An angle-dependent inverse-square term in two dimensions

(a) In polar coordinates in two dimensions, let K = −∇² + r² + V(θ)/r² with V = 3 − (1/2) cos θ + (1/4) cos 2θ (ħ²/2m = 1). Decide whether K is bounded below, and if so enclose its lowest energy E₀.
(b) As in (a), with V = 3 − (1/2) cos θ + (1/2) cos 2θ.
(c) As in (a), with V = 3 − (1/2) cos θ + cos 2θ.

Bounds are rounded outwards (lower ones down, upper ones up). Gaps and percentages come from the rounded numbers as printed.

(a) Let Λ be the lowest level of the angular operator H = −d²/dθ² + V. The radial problem has Λ/r², so by Hardy's inequality K is bounded below if Λ > 0, and not if Λ < 0. The ground state of H has no node, so work among states even in θ. With c = cos θ ∈ [−1, 1], V = c²/2 − c/2 + 11/4.

For real W(θ), integrating ‖ψ′ + Wψ‖² by parts gives H = A†A + U, with A = d/dθ + W and U = V + W′ − W². As A†A ≥ 0, Λ ≥ inf U, and a number lies under U if the difference can be written with no negative term. With W = (bc + a) sin θ, U = b²c⁴ + 2abc³ + (a² − b² + 2b + 1/2)c² + (−2ab + a − 1/2)c − a² − b + 11/4, and inf U is largest near a = 0.356 and b = −0.242. For W = (9/25 − 6c/25) sin θ,
  W′ = −12c²/25 + 9c/25 + 6/25 and W² = −36c⁴/625 + 108c³/625 − 9c²/125 − 108c/625 + 81/625
  U = 36c⁴/625 − 108c³/625 + 23c²/250 + 41c/1250 + 7151/2500
  U − 571/200 = (c + 1/6)²[(1 − c)(84/625 − 36c/625) + 1/150] + (1/75)(c − 1/3)² ≥ 0
so Λ ≥ 571/200 = 2.855.

Take ψ = 1 + 2c/5, so that ψ′ = −(2/5) sin θ. Averaging over the normalized measure, ⟨cⁿ⁺²⟩/⟨cⁿ⟩ = (n + 1)/(n + 2) and odd moments vanish, so ⟨c²⟩ = 1/2 and ⟨c⁴⟩ = 3/8. Then
  norm = ⟨4c²/25 + 4c/5 + 1⟩ = 2/25 + 1 = 27/25
  kinetic = ⟨−4c²/25 + 4/25⟩ = −2/25 + 4/25 = 2/25
  potential = ⟨2c⁴/25 + 8c³/25 + 27c²/50 + 17c/10 + 11/4⟩ = 3/100 + 27/100 + 11/4 = 61/20
and Λ ≤ (2/25 + 61/20)/(27/25) = 313/108 < 2.8982.

So K is bounded below. Its Friedrichs extension has E₀ = 2(1 + √Λ), which increases with Λ: E₀ ≥ 2(1 + √(571/200)) = 2 + √1142/10 > 5.3793 and E₀ ≤ 2(1 + √(313/108)) = 2 + √939/9 < 5.4048.

So 5.3793 ≤ E₀ ≤ 5.4048, a gap of 0.47% of E₀ itself. Numerically (uncertified) E₀ ≈ 5.40319. On the same scale the lower bound misses it by 0.44%, and the upper by 0.030%.

(b) With c = cos θ ∈ [−1, 1], V = c² − c/2 + 5/2.

With W = (bc + a) sin θ, U = b²c⁴ + 2abc³ + (a² − b² + 2b + 1)c² + (−2ab + a − 1/2)c − a² − b + 5/2, and inf U is largest near a = 0.295 and b = −0.444. For W = (3/10 − 9c/20) sin θ,
  W′ = −9c²/10 + 3c/10 + 9/20 and W² = −81c⁴/400 + 27c³/100 + 9c²/80 − 27c/100 + 9/100
  U = 81c⁴/400 − 27c³/100 − c²/80 + 7c/100 + 143/50
  U − 71/25 = (81/400)(c² − 2c/3 − 1/4)² + (c + 1)(3/800 − c/800) + 23/6400 ≥ 0
so Λ ≥ 71/25 = 2.84.

Take ψ = 1 + c/3 − c²/6, so that ψ′ = (c/3 − 1/3) sin θ. Averaging over the normalized measure, ⟨cⁿ⁺²⟩/⟨cⁿ⟩ = (n + 1)/(n + 2) and odd moments vanish, so ⟨c²⟩ = 1/2, ⟨c⁴⟩ = 3/8 and ⟨c⁶⟩ = 5/16. Then
  norm = ⟨c⁴/36 − c³/9 − 2c²/9 + 2c/3 + 1⟩ = 1/96 − 1/9 + 1 = 259/288
  kinetic = ⟨−c⁴/9 + 2c³/9 − 2c/9 + 1/9⟩ = −1/24 + 1/9 = 5/72
  potential = ⟨c⁶/36 − c⁵/8 − 7c⁴/72 + c³/2 + c²/9 + 7c/6 + 5/2⟩ = 5/576 − 7/192 + 1/18 + 5/2 = 91/36
and Λ ≤ (5/72 + 91/36)/(259/288) = 748/259 < 2.88804.

So K is bounded below. Its Friedrichs extension has E₀ = 2(1 + √Λ), which increases with Λ: E₀ ≥ 2(1 + √(71/25)) = 2 + 2√71/5 > 5.37045 and E₀ ≤ 2(1 + √(748/259)) = 2 + 4√48433/259 < 5.39885.

So 5.37045 ≤ E₀ ≤ 5.39885, a gap of 0.53% of E₀ itself. Numerically (uncertified) E₀ ≈ 5.398283. On the same scale the lower bound misses it by 0.52%, and the upper by 0.011%.

(c) With c = cos θ ∈ [−1, 1], V = 2c² − c/2 + 2.

With W = (bc + a) sin θ, U = b²c⁴ + 2abc³ + (a² − b² + 2b + 2)c² + (−2ab + a − 1/2)c − a² − b + 2, and inf U is largest near a = 0.226 and b = −0.846. For W = (9/40 − 17c/20) sin θ,
  W′ = −17c²/10 + 9c/40 + 17/20 and W² = −289c⁴/400 + 153c³/400 + 43c²/64 − 153c/400 + 81/1600
  U = 289c⁴/400 − 153c³/400 − 119c²/320 + 43c/400 + 4479/1600
  U − 273/100 = (289/400)(c² − 9c/34 − 3/10)² + (29/9600)(c − 6/5)² + 383c²/48000 ≥ 0
so Λ ≥ 273/100 = 2.73.

Take ψ = 1 + c/5 − 2c²/5, so that ψ′ = (4c/5 − 1/5) sin θ. Averaging over the normalized measure, ⟨cⁿ⁺²⟩/⟨cⁿ⟩ = (n + 1)/(n + 2) and odd moments vanish, so ⟨c²⟩ = 1/2, ⟨c⁴⟩ = 3/8 and ⟨c⁶⟩ = 5/16. Then
  norm = ⟨4c⁴/25 − 4c³/25 − 19c²/25 + 2c/5 + 1⟩ = 3/50 − 19/50 + 1 = 17/25
  kinetic = ⟨−16c⁴/25 + 8c³/25 + 3c²/5 − 8c/25 + 1/25⟩ = −6/25 + 3/10 + 1/25 = 1/10
  potential = ⟨8c⁶/25 − 2c⁵/5 − 28c⁴/25 + 43c³/50 + 7c²/25 + 3c/10 + 2⟩ = 1/10 − 21/50 + 7/50 + 2 = 91/50
and Λ ≤ (1/10 + 91/50)/(17/25) = 48/17 < 2.8236.

So K is bounded below. Its Friedrichs extension has E₀ = 2(1 + √Λ), which increases with Λ: E₀ ≥ 2(1 + √(273/100)) = 2 + √273/5 > 5.3045 and E₀ ≤ 2(1 + √(48/17)) = 2 + 8√51/17 < 5.3607.

So 5.3045 ≤ E₀ ≤ 5.3607, a gap of 1.0% of E₀ itself. Numerically (uncertified) E₀ ≈ 5.35850. On the same scale the lower bound misses it by 1.0%, and the upper by 0.041%.